Seven quantum particles joined as a network of 13 bonds: bounds from springs

Seven distinguishable particles of mass 1 move in the two-dimensional continuum at zero total momentum. They are bonded along 12, 13, 14, 15, 16, 23, 24, 25, 26, 27, 35, 45, 56, and H = Σpᵢ²/2mᵢ + Σ_bonds v(r), with ħ = 1. Bound the ground-state energy E for v = −1/r and v = r.

Bounds are rounded outwards (lower ones down, upper ones up), and the constants in their formulas in the safe direction. Percentages come from the printed numbers.

If the kinetic energy is at least Σap², with each p conjugate to its bond, then E is at least the sum of the lowest levels e(a) of ap² + v. The naive split divides each particle's 1/2m equally among its bonds. Any springs kr²/2 on the bonds give a split that wastes nothing: if their ground state has ⟨r²⟩ = D on a bond, then a = kD²/2 and p = Σₗ⟨rₗ·r⟩pₗ/⟨r²⟩ (optimized Hall–Post). In the tables D, a and e are rounded down in turn, and sums count each bond of a row. For k = 1 the normal modes' z = ω² solve (z − 1)(z − 3)²(z − 6)²(z − 7) = 0, and are 1, 3, 3, 6, 6, 7, so Σω = ΣD ≈ 12.01.
bonds | naive a | D | a
12, 25 | 1/10 + 1/12 = 11/60 | 0.80089 | 0.32071
13, 14, 16, 35, 45, 56 | 1/10 + 1/6 = 4/15 | 0.92923 | 0.43173
15 | 1/10 + 1/10 = 1/5 | 0.81649 | 0.33332
23, 24, 26 | 1/12 + 1/6 = 1/4 | 0.91362 | 0.41735
27 | 1/12 + 1/2 = 7/12 | 1.27429 | 0.81190

For v = −1/r, scaling gives e(a) = −1/a. The best springs obey k ∝ 1/D^(3/2), solved by iteration (0.06 s) and rounded.
bond | naive e | e at k = 1 | tuned k | D | a | e
12 (×2) | −5.455 | −3.119 | 1 | 0.8676 | 0.3763 | −2.658
13 (×6) | −3.750 | −2.317 | 0.75 | 1.0488 | 0.4124 | −2.425
15 | −5.000 | −3.001 | 0.99 | 0.8745 | 0.3785 | −2.643
23 (×3) | −4.000 | −2.397 | 0.76 | 1.0415 | 0.4121 | −2.427
27 | −1.715 | −1.232 | 0.15 | 3.0729 | 0.7082 | −1.413
Summing over bonds gives E ≥ −52.125 (naive), −31.564 (k = 1) and −31.203 (tuned k). Parabolas α + 2.36 kr²/2 that touch v lie above it, so envelope theory gives Σα + Σω ≤ −23.399 + 10.157 × √2.36, and E ≤ −7.795. A Gaussian with variances sD has ⟨H⟩ ≤ 2.5392/s − 15.772/√s, so E ≤ −24.491 at s = 0.104. Write it as exp(−ρ²/4s). Any function of this hyperradius ρ sees at most −0.84640∇² − 51.135/ρ in 12 dimensions, the operator that reproduces those terms, so E ≤ −25.531.
Thus −31.203 ≤ E ≤ −25.531. Relative to the best upper bound, the three splits fall short by 104%, 24% and 22%, and the envelope misses by 69%. Tuning the springs closes 6% of the gap left at k = 1.

For v = r, scaling gives e(a) ≥ 1.73721 a^(1/3). The best springs obey k ∝ 1/√D, solved by iteration (0.07 s) and rounded.
bond | naive e | e at k = 1 | tuned k | D | a | e
12 (×2) | 0.986 | 1.18911 | 1 | 0.81922 | 0.33556 | 1.20719
13 (×6) | 1.118 | 1.31297 | 0.92 | 0.96231 | 0.42597 | 1.30710
15 | 1.015 | 1.20449 | 0.99 | 0.83478 | 0.34494 | 1.21833
23 (×3) | 1.094 | 1.29823 | 0.93 | 0.94651 | 0.41658 | 1.29743
27 | 1.451 | 1.62063 | 0.75 | 1.45683 | 0.79588 | 1.60990
Summing over bonds gives E ≥ 14.428 (naive), 16.97585 (k = 1) and 16.97750 (tuned k). Parabolas α + 1.14 kr²/2 that touch v lie above it, so envelope theory gives Σα + Σω ≤ 6.181 + 11.511 × √1.14, and E ≤ 18.472. A Gaussian with variances sD has ⟨H⟩ ≤ 2.8776/s + 15.962 √s, so E ≤ 17.042 at s = 0.507. Functions of its hyperradius see at most −0.95920∇² + 4.7048 ρ in 12 dimensions, so E ≤ 17.026.
Thus 16.97750 ≤ E ≤ 17.026. Relative to the best upper bound, the three splits fall short by 15%, 0.29% and 0.28%, and the envelope misses by 8.5%. Tuning the springs closes 3% of the gap left at k = 1.